14 + 4 unequal charges on the sphere S² with the logarithmic repulsion −ln r

18 classical particles lie on the unit sphere in ℝ³: 14 of kind A with charge q = 1 and 4 of kind B with charge q = 10. A pair at chord distance r has the energy qq′ times −ln r. Enclose the lowest total energy E₀.

Bounds are rounded outwards (lower ones down, upper ones up). Unless stated otherwise, gaps come from the printed bounds.

With t = x·y = 1 − r²/2, two unit charges have f(t) = −½ ln(2 − 2t). The zonal polynomials of S² are P₁ = t, P₂ = (3t² − 1)/2, P₃ = (5t³ − 3t)/2, P₄ = (35t⁴ − 30t² + 3)/8, … By the addition theorem, Σ_ij z_i z_j P_k(t_ij) ≥ 0 for any weights z.

First take z = q. Then any h = Σ c_k P_k ≤ f with c₁, c₂, … ≥ 0 gives E₀ ≥ [2916c₀ − 414h(1)]/2, as Σq = 54 and Σq² = 414. That is the Delsarte–Yudin problem for M = 162/23 ≈ 7.043 equal particles. If their low multipoles vanished, a particle's partners would have Σ t^j = M⟨t^j⟩ − 1, with the uniform average ⟨t^j⟩, that is −1, 1.3478, −1, 0.4087, … The best h of degree m touches f at the nodes t of their Gauss or Radau rule, with weights w, and proves 207 Σ w f. The table uses the unrounded t and w.
m | t (w) | f(t) | lower bound
1 | −0.165 (6.04) | −0.4231 | −529.4
2 | −1 (1.33), 2/29 (4.72) | −0.6931, −0.3108 | −493.8
3 | −4/5 (1.98), 1/7 (4.07) | −0.6405, −0.2695 | −489.0

A single h touches f at the same t for all pairs, whatever their charges. Instead give pairs of the kinds a and b their own h_ab = c_ab + Σ G_k[a, b] P_k ≤ f. If the matrices G_k are positive semidefinite, each multipole term T_k = ½ Σ_ij q_i q_j G_k[a_i, a_j] P_k(t_ij) is nonnegative, and E is a constant plus Σ_pairs qq′(f − h_ab) + Σ T_k. A certificate of degree 4, checked in interval arithmetic, is
h_AA = −0.23325 + 0.6823 P₁ + 0.3227 P₂ + 0.1871 P₃ + 0.0868 P₄
h_AB = −0.2553 + 0.5858 P₁ + 0.1916 P₂ + 0.0497 P₃ + 0.0033 P₄
h_BB = −0.29089 + 0.503 P₁ + 0.1138 P₂ + 0.0133 P₃ + 0.0002 P₄
The G_k pass an exact positivity test, with determinants 3.5×10⁻⁵, 1.3×10⁻⁵, 1.8×10⁻⁵, 6.5×10⁻⁶. The constant is qq′c_ab for each pair, less ½q² Σ_k G_k[a, a] for each particle:
E₀ ≥ 91 × (−0.23325) + 560 × (−0.2553) + 600 × (−0.29089) − 7 × 1.2789 − 200 × 0.6303 = −473.74005.

Semidefinite programs give the best certificates. The middle columns are the dual optimum's nearest shell with at least 0.05 partners, as t (partners), and are uncertified.
degree | A around A | A around B | B around B | lower bound | seconds
1 | 0.109 (13) | −0.073 (14) | −0.292 (3) | −525.0 | 0.06
2 | 0.474 (12.04) | 0.2 (9.72) | −0.175 (2.75) | −486.3 | 0.1
4 | 0.769 (6.71) | 0.287 (8.68) | −0.158 (2.6) | −473.67 | 0.1
5 | 0.803 (5.32) | 0.348 (7.89) | −0.159 (2.49) | −471.64 | 0.2
7 | 0.855 (3.83) | 0.402 (6.52) | −0.164 (2.54) | −469.871 | 0.3
12 | 0.87 (2.76) | 0.437 (6.28) | −0.156 (2.14) | −469.4085 | 0.4
20 | 0.87 (2.77) | 0.437 (6.28) | −0.157 (2.14) | −469.4085 | 0.6

The best of 800 numerical descents (point group D2d) has its nearest pairs in these ranges (up to four in a row).
pairs | t (partners) | energy of all such pairs
A around A | 0.89 to 0.87 (2.29), 0.59 to 0.58 (1.43), 0.17 (1.14), 0.05 (0.57) | −20.72570
A around B | 0.48 to 0.38 (7), 0.03 to 0.02 (3), −0.43 (1), −0.79 (1) | −157.78433
B around B | −0.19 (2), −0.63 (1) | −290.79936
So −469.4085 ≤ E₀ ≤ −469.3093. Relative to the correlation energy (the 227.7 saved over random positions), the gap is 8.6% with a single h of degree 3, and with matrices 24% at degree 1, 7.5% at 2, 1.9% at 4, 1.0% at 5, 0.25% at 7, 0.044% at 12 and 0.044% at 20.

From unrounded values, the last gap comes from f − h on AB pairs (28%), T₁₀ (15%), T₈ (11%), T₄ (9%) and other terms, each no larger (37% in all). In the degree-20 certificate, the top eigenvectors of G₁, G₂, …, times the charges, weight a B 8.3, 5.43, 2.24, −0.36, −1.73, −1.67, −0.53, 0.91 times as much as an A, against the charge ratio 10.